He₂³⁺ at a bond length of 4, lowest πg state: a lower bound from the local energy, built term by term

An electron moves around two fixed nuclei on the z axis: A, of charge 2, at z = −2, and B, of charge 2, at z = 2. Its distances are a from A and b from B. E is the lowest level with angular momentum 1 about the z axis that is odd in z. In atomic units, without the constant Coulomb energy between A and B,
  H = −∇²/2 + V, with V = −2/a − 2/b.
A large variational calculation gives E ≈ −0.877566 (computed), and the continuum for this symmetry starts at 0. The task is to prove a lower bound without a basis set.

Use the prolate spheroidal coordinates λ = (a + b)/4 and μ = (a − b)/4, and let p = λ² − μ², so that λ ≥ 1, −1 ≤ μ ≤ 1 and V = −2λ/p. The lowest state is unique and has no nodes beyond those that its symmetry forces, so it is χ times a function of λ and μ that is even in μ, where χ = (x + iy)z. As ∇²χ = 0, ∇²(χf) = χΔf, where Δf = ∇²f + 2∇χ·∇f/χ. Then
  |∇λ|² = (λ² − 1)/(4p), |∇μ|² = (1 − μ²)/(4p), ∇λ·∇μ = 0, Δλ = 3λ/(2p) − 1/(2λp), Δμ = 1/(2μp) − 3μ/(2p).

The local energy of φ = χ exp(−S) is
  W = Hφ/φ = V + ΔS/2 − |∇S|²/2.
For any state ψ of this form, integration by parts gives ⟨ψ|H − W|ψ⟩ = ∫|∇ψ − ψ∇φ/φ|²/2 ≥ 0, so E ≥ inf W (Barta's inequality). Here S must be finite inside the region. It may have cusps, but no kink across a surface, which would add a delta function to W. W is concave in the coefficients of S, so optimizing them is a convex problem with one constraint for each configuration, and only a few constraints are active. Adding a multiple of f to S changes W at the rate Δf/2 − ∇S·∇f. It can raise the best bound by at most its coefficient times the sum of these rates, weighted by the active constraints' Lagrange multipliers. Limits are for ε → 0⁺. Where W diverges, the constraint is that its leading coefficient is not negative, and the rates are those of that coefficient. The rates use the printed coefficients. Multipliers and optimized values are only computed. The multipliers add up to 1, apart from those where W diverges, and negligible ones are left out. “Proved” means that W ≥ the bound, with its denominators cleared, was verified rigorously for all configurations by Bernstein subdivision. Proved bounds are rounded down, and the gaps and their percentages come from the bounds and E as printed.

Start with S = αλ, for which
  W = −α/(4λp) − α²(λ² − 1)/(8p) + (3α − 8)λ/(4p).
With α = 4, E ≥ −2 is proved, which leaves a gap of 1.1 to the computed E.
At the optimum, the active constraints are:
  (1) λ = 1/ε + 1, μ = 0 (far away, in the midplane): W → −α²/8, multiplier 1
  (2) λ = 1 + ε, μ = 1 (at B): εW → α/4 − 1, multiplier 4

Each new term comes from a scan of simple ones, with constants sized from the variational wave function. Every candidate in turn is added, with all the coefficients roughly optimized, and one is picked by how much of the gap it closes, with a penalty for a long Δf. The other candidates shown are sampled afterwards, favouring those that gain, but leaving out any that beat it or nearly tie. Pairs of the candidates shown are tried too, though some may be skipped. A pair is kept only if it looks clearly better than those tried that include the term picked and have no tiny coefficient. The search also tries dropping a term that it added earlier, or changing any constant in it. These tries are reported only when they are adopted.

Round 1. About 30 candidates are tried for a term βf, including these:
  f = ln(λ), Δf = (5 − 1/λ²)/(4p).
  f = μ²/(5 + λ), Δf = (2(3 − 7μ²)/(5 + λ) + 2μ²/(λ(5 + λ)²) − 6λμ²/(5 + λ)² + 2μ²(λ² − 1)/(5 + λ)³)/(4p).
  f = λμ², Δf = (3λ − μ²/λ − 4λμ²)/(2p).
  f = μ²/(0.5 + λ), Δf = (2(3 − 7μ²)/(0.5 + λ) + 2μ²/(λ(0.5 + λ)²) − 6λμ²/(0.5 + λ)² + 2μ²(λ² − 1)/(0.5 + λ)³)/(4p).
With all the coefficients optimized again:
  f | rates at (1), (2) | weighted sum | best β | bound
  ln(λ) | 0, 0.25 | 1 | 0.83 | −1.32
  μ²/(5 + λ) | 0, −0.090 | −0.36 | −3.4 | −1.03
  λμ² | 0, −0.25 | −1 | −0.86 | −1.28
  μ²/(0.5 + λ) | 0, −0.44 | −1.8 | −0.72 | −0.98
Keep μ²/(0.5 + λ), so that S = αλ + βμ²/(0.5 + λ).
With β = −0.7 and α = 2.8, E ≥ −0.983 is proved, which leaves a gap of 0.11.
At the optimum, the active constraints are:
  (1) λ = 1/ε + 1, μ = 1 (far away, on the axis, on the side of B): W → −α²/8, multiplier 0.56
  (2) λ = 1, μ = 0.65 (between A and B, 0.70 from B): W = −169β²/1800 + 200α/231 − 625β/4158 − 800/231, multiplier 0.44
Constraint (1) lies on λ = 1/ε + 1, where
  W → −α²/8.

Round 2. About 30 candidates are tried for a term γf, including these:
  f = ln(λ).
  f = ln(1 + λ²), Δf = (2(7λ² − 3)/(1 + λ²) + 4(λ² − λ⁴)/(1 + λ²)²)/(4p).
  f = ln(λ² + μ²), Δf = (2 + 5λ² + 5μ²)/(2(λ² + μ²)²).
  f = μ⁶, Δf = 3(7μ⁴ − 11μ⁶)/(2p).
  f = λμ².
One more from the sample is left out, because its weighted sum of rates is unreliable.
With all the coefficients optimized again:
  f | rates at (1), (2) | weighted sum | best γ | bound
  ln(λ) | 0, 0.87 | 0.38 | 1.3 | −0.942
  ln(1 + λ²) | 0, 0.87 | 0.38 | 0.39 | −0.972
  ln(λ² + μ²) | 0, 1.3 | 0.57 | 0.53 | −0.904
  μ⁶ | 0, 0.65 | 0.29 | 0.0040 | −0.979
  λμ² | −0.7, 0.58 | −0.14 | no gain (meaning under about 1% of what is left to gain)
Keep ln(λ² + μ²), so that S = αλ + βμ²/(0.5 + λ) + γ ln(λ² + μ²).
With γ = 0.53, β = −1.45 and α = 2.114, E ≥ −0.905 is proved, which leaves a gap of 0.027.
At the optimum, the active constraints are:
  (1) λ = 1.41, μ = 0.63 (1.6 from B): multiplier 0.56
  (2) λ = 1.93, μ = 1 (on the axis, 1.9 from B): multiplier 0.4
  (3) λ = 1, μ = 0.6 (between A and B, 0.80 from B): multiplier 0.04
Constraint (2) lies on μ = 1, where
  W = γ/(4(1 + λ²)) − 3γ/(2(1 + λ²)(λ² − 1)) + 3γλ²/(2(1 + λ²)(λ² − 1)) − γλ²/(2(1 + λ²)²) − β/((0.5 + λ)(λ² − 1)) + β/(4λ(0.5 + λ)²(λ² − 1)) − 3βλ/(4(0.5 + λ)²(λ² − 1)) + β/(4(0.5 + λ)³) − α/(4λ(λ² − 1)) + (3α − 8)λ/(4(λ² − 1)) − (α + 2γλ/(1 + λ²) − β/(0.5 + λ)²)²/8.

Round 3. Try other constants in the term μ²/(0.5 + λ), written as μ²/(k + λ):
  k = 0.1: −0.9190
  k = 0.2: −0.9141
  k = 1: −0.8985
  k = 3: −0.9058
Keep k = 1, so that S = αλ + βμ²/(1 + λ) + γ ln(λ² + μ²).
With γ = 0.52, β = −1.8 and α = 2.19, E ≥ −0.9 is proved, which leaves a gap of 0.022.
At the optimum, the active constraints are:
  (1) λ = 1.65, μ = 0.7 (1.9 from B): multiplier 0.73
  (2) λ = 2.1, μ = 1 (on the axis, 2.2 from B): multiplier 0.17
  (3) λ = 1, μ = 0.66 (between A and B, 0.68 from B): multiplier 0.1
Constraint (3) lies on λ = 1, where
  W = β/8 + γ/(4(1 + μ²)) + 3γ/(2(1 + μ²)(1 − μ²)) − 3γμ²/(2(1 + μ²)(1 − μ²)) − γμ²/(2(1 + μ²)²) + (2α + β − 8)/(4(1 − μ²)) − 7βμ²/(8(1 − μ²)) − (βμ + 2γμ/(1 + μ²))²/8.

Round 4. About 30 candidates are tried for a term δf, including these:
  f = ln(10 + λ² − μ²), Δf = (4(λ² − μ² − λ⁴ + μ⁴)/(10 + λ² − μ²)² − 2(6 − 7λ² − 7μ²)/(10 + λ² − μ²))/(4p).
  f = λ/(2 + λ), Δf = −2(1 − 3λ² − λ³)/(λ(2 + λ)³(λ² − μ²)).
  f = μ²/(1 + μ²), Δf = (2(3 − 7μ²)/(1 + μ²) + 2(11μ⁴ − 7μ²)/(1 + μ²)² + 8(μ⁴ − μ⁶)/(1 + μ²)³)/(4p).
  f = ln(3 + λ² − μ²), Δf = (4(λ² − μ² − λ⁴ + μ⁴)/(3 + λ² − μ²)² − 2(6 − 7λ² − 7μ²)/(3 + λ² − μ²))/(4p).
  f = λ/(0.5 + λ), Δf = −(1 − 3λ² − 4λ³)/(λ(1 + 2λ)³(λ² − μ²)).
With all the coefficients optimized again:
  f | rates at (1), (2), (3) | weighted sum | best δ | bound
  ln(10 + λ² − μ²) | −0.00948, −0.0558, 0.146 | −0.0018 | no gain
  λ/(2 + λ) | −0.0174, −0.0392, 0.197 | 0.00033 | no gain
  μ²/(1 + μ²) | −0.029, −0.073, −0.044 | −0.038 | −0.092 | −0.8954
  ln(3 + λ² − μ²) | −0.045, −0.14, 0.42 | −0.015 | −0.64 | −0.8915
  λ/(0.5 + λ) | −0.017, −0.027, 0.20 | 0.003 | 0.44 | −0.8977
Keep ln(3 + λ² − μ²), so that S = αλ + βμ²/(1 + λ) + γ ln(λ² + μ²) + δ ln(3 + λ² − μ²).
With δ = −0.64, γ = 0.401, β = −1.96 and α = 2.67, E ≥ −0.8918 is proved, which leaves a gap of 0.014.
At the optimum, the active constraints are:
  (1) λ = 1.45, μ = 0.66 (1.6 from B): multiplier 0.68
  (2) λ = 2.05, μ = 1 (on the axis, 2.1 from B): multiplier 0.27
  (3) λ = 1, μ = 0.65 (between A and B, 0.70 from B): multiplier 0.03
  (4) λ = 1/ε + 1, μ = 1 (far away, on the axis, on the side of B): W → −α²/8, multiplier 0.02

Round 5. About 25 candidates are tried for a term ηf, including these:
  f = ln(1 + μ²), Δf = (2(3 − 7μ²)/(1 + μ²) + 4(μ⁴ − μ²)/(1 + μ²)²)/(4p).
  f = λ², Δf = (7λ² − 3)/(2p). It makes ε²W → −η²/2 at λ = 1/ε + 1, μ = 0, so η = 0.
  f = ln(0.5 + λ + μ) + ln(0.5 + λ − μ), Δf = (−2/(λ(0.5 + λ + μ)) + 2/(μ(0.5 + λ + μ)) + 6(λ − μ)/(0.5 + λ + μ) + (μ² − λ²)/(0.5 + λ + μ)² − 2/(λ(0.5 + λ − μ)) − 2/(μ(0.5 + λ − μ)) + 6(λ + μ)/(0.5 + λ − μ) + (μ² − λ²)/(0.5 + λ − μ)²)/(4p).
  f = μ⁴/λ², Δf = (10μ²/λ² − μ⁴/λ⁴ − 21μ⁴/λ²)/(2p).
  f = μ²/(5 + λ).
With all the coefficients optimized again:
  f | rates at (1), (2), (3), (4) | weighted sum | best η | bound
  ln(1 + μ²) | 0.011, −0.16, 0.063, 0 | −0.034 | −0.13 | −0.8875
  ln(0.5 + λ + μ) + ln(0.5 + λ − μ) | −0.0026, −0.24, 1.2, 0 | −0.031 | −0.061 | −0.8906
  μ⁴/λ² | 0.11, −0.048, 0.31, 0 | 0.071 | 0.056 | −0.8881
  μ²/(5 + λ) | 0.0099, −0.039, 0.029, 0 | −0.0029 | −1.2 | −0.8894
Keep ln(1 + μ²), so that S = αλ + βμ²/(1 + λ) + γ ln(λ² + μ²) + δ ln(3 + λ² − μ²) + η ln(1 + μ²).
With η = −0.13, δ = −0.65, γ = 0.42, β = −1.767 and α = 2.66, E ≥ −0.8878 is proved, which leaves a gap of 0.010.
At the optimum, the active constraints are:
  (1) λ = 1.46, μ = 0.63 (1.7 from B): multiplier 0.45
  (2) λ = 1.86, μ = 1 (on the axis, 1.7 from B): multiplier 0.33
  (3) λ = 1.54, μ = 0 (in the midplane): multiplier 0.17
  (4) λ = 1, μ = 0.7 (between A and B, 0.60 from B): multiplier 0.04
  (5) λ = 1/ε + 1, μ = 1 (far away, on the axis, on the side of B): W → −α²/8, multiplier 0.01
Constraint (3) lies on μ = 0, where
  W = −γ(λ² − 1)/(4λ⁴) + γ/(4λ⁴) − α/(4λ³) + 3(2γ + η)/(4λ²) + (3α − 8)/(4λ) + 3β/(4λ²(1 + λ)) + δ(λ² − 1)/(4λ²(3 + λ²)) − 5δ/(4λ²(3 + λ²)) + 3δ/(2(3 + λ²)) − δ(λ² − 1)/(2(3 + λ²)²) − (2γ/λ + α + 2δλ/(3 + λ²))²(λ² − 1)/(8λ²).

Round 6. About 25 candidates are tried for a term ζf, including these:
  f = μ⁶.
  f = ln(10 + λ²), Δf = (2(7λ² − 3)/(10 + λ²) + 4(λ² − λ⁴)/(10 + λ²)²)/(4p).
  f = ln(0.5 + μ²), Δf = (2(3 − 7μ²)/(0.5 + μ²) + 4(μ⁴ − μ²)/(0.5 + μ²)²)/(4p).
  f = ln(0.5 + λ + μ) + ln(0.5 + λ − μ).
With all the coefficients optimized again:
  f | rates at (1), (2), (3), (4), (5) | weighted sum | best ζ | bound
  μ⁶ | 0.21, −1.2, 0, 0.75, 0 | −0.27 | −0.0054 | −0.8867
  ln(10 + λ²) | 0.025, −0.042, 0.0094, 0.18, 0 | 0.0062 | 0.51 | −0.8854
  ln(0.5 + μ²) | 0.028, −0.27, 0.63, −0.21, 0 | 0.022 | 0.076 | −0.8868
  ln(0.5 + λ + μ) + ln(0.5 + λ − μ) | −0.018, −0.18, −0.10, 1.6, 0 | −0.021 | −0.028 | −0.8872
Keep ln(10 + λ²), so that S = αλ + βμ²/(1 + λ) + γ ln(λ² + μ²) + δ ln(3 + λ² − μ²) + η ln(1 + μ²) + ζ ln(10 + λ²).
With ζ = 0.5, η = −0.12, δ = −0.83, γ = 0.46, β = −1.906 and α = 2.606, E ≥ −0.8856 is proved, which leaves a gap of 0.0080.

In all, S = 2.606λ − 1.906μ²/(1 + λ) + 0.46 ln(λ² + μ²) − 0.83 ln(3 + λ² − μ²) − 0.12 ln(1 + μ²) + 0.5 ln(10 + λ²)
gives E ≥ −0.8856. The gap is 0.72% of the first one, and 0.92% of the binding energy. Optimized, all the terms give −0.8854, and leaving out one that was added earlier would give:
  without μ²/(1 + λ): −0.924
  without ln(λ² + μ²): −0.965
  without ln(3 + λ² − μ²): −0.8940
  without ln(1 + μ²): −0.8897